Three proposed lower bounds for Fe¹³⁺

In atomic units and in the continuum, 13 electrons around a fixed charge 26 have H = Σ (pᵢ²/2 − 26/rᵢ) + Σ 1/rᵢⱼ, with 78 pairs. E is the lowest energy.
Test these claims.
(a) The shells hold 2, 8, 3. Each electron is screened by those in lower shells and by half of the others in its own, so E ≥ −2·25.5²/2 − 8·20.5²/8 − 3·15²/18.
(b) Two electrons in the bare 1s orbital repel by at least 416/35, from ⟨r₁₂⟩ = 35/416. Adding that to the bare shells, E ≥ −338·(2 + 8/4 + 3/9) + 416/35.
(c) The shells hold 2, 8, 3. Drop the repulsion within each shell, and let the lower shells screen the nucleus: E ≥ −2·26²/2 − 8·24²/8 − 3·16²/18.

Final and intermediate bounds are rounded outwards (lower ones down, upper ones up) unless marked otherwise. Gaps come from the printed bounds.

1. A trial state. For this bound, take the filling 1s² 2p⁶ 2s² 3d³, which needn't be the atom's own. Average over determinants and drop exchange. By Newton's theorem each pair repels by at most ⟨1/r⟩ of its later member, so each subshell sees a point charge Z* and can be hydrogenic. Within a nodeless one there is a further factor 1 − C(4n, 2n)/16ⁿ, at most 5/8 for 1s, 0.73 for 2p and 0.78 for 3d. Some combination of hydrogenic 1s and 2s is orthogonal to the 1s already chosen, and serves as 2s with energy at most −Z*²/8.
1s²: Z* = 26 − 5/16 = 25.6875, energy −2·25.6875²/2 ≤ −659.8
2p⁶: Z* = 26 − 2 − 2.5·0.73 = 22.175, energy −6·22.175²/8 ≤ −368.7
2s²: Z* = 26 − 8 − 0.5 = 17.5, energy −2·17.5²/8 ≤ −76.5
3d³: Z* = 26 − 10 − 0.78 = 15.22, energy −3·15.22²/18 ≤ −38.6
The sum gives E ≤ −1143.6.

2. A bound that holds. Without repulsion the levels −338/n² fill as 2, 8, 3, so E ≥ −338·(2 + 8/4 + 3/9) = −4394/3 ≥ −1464.7.

3. The claims.
(a) comes to −1108, and is false: the trial state lies at least 35.6 below it. Newton's theorem makes that the most screening, not the least, so the number is an upper bound.
(b) comes to −1452.8 (rounded down), and is sound. Bazley's projection gives Σ 1/rᵢⱼ ≥ (416/35)n↑n↓ for the 1s occupations, and avoiding it by a move to n = 3 costs 2704/9.
(c) comes to about −1294.7, which the bounds here don't decide. The argument fails. A point charge at the nucleus can repel more than the electron that it stands for: 1/r₁₂ ≥ 1/r₂ fails whenever electron 1 is on the far side.

Result: −1452.8 ≤ E ≤ −1143.6. Relative to the trial state's total binding, 1143.6, the gaps are 28.1% (no repulsion) and 27.0% (claim (b)).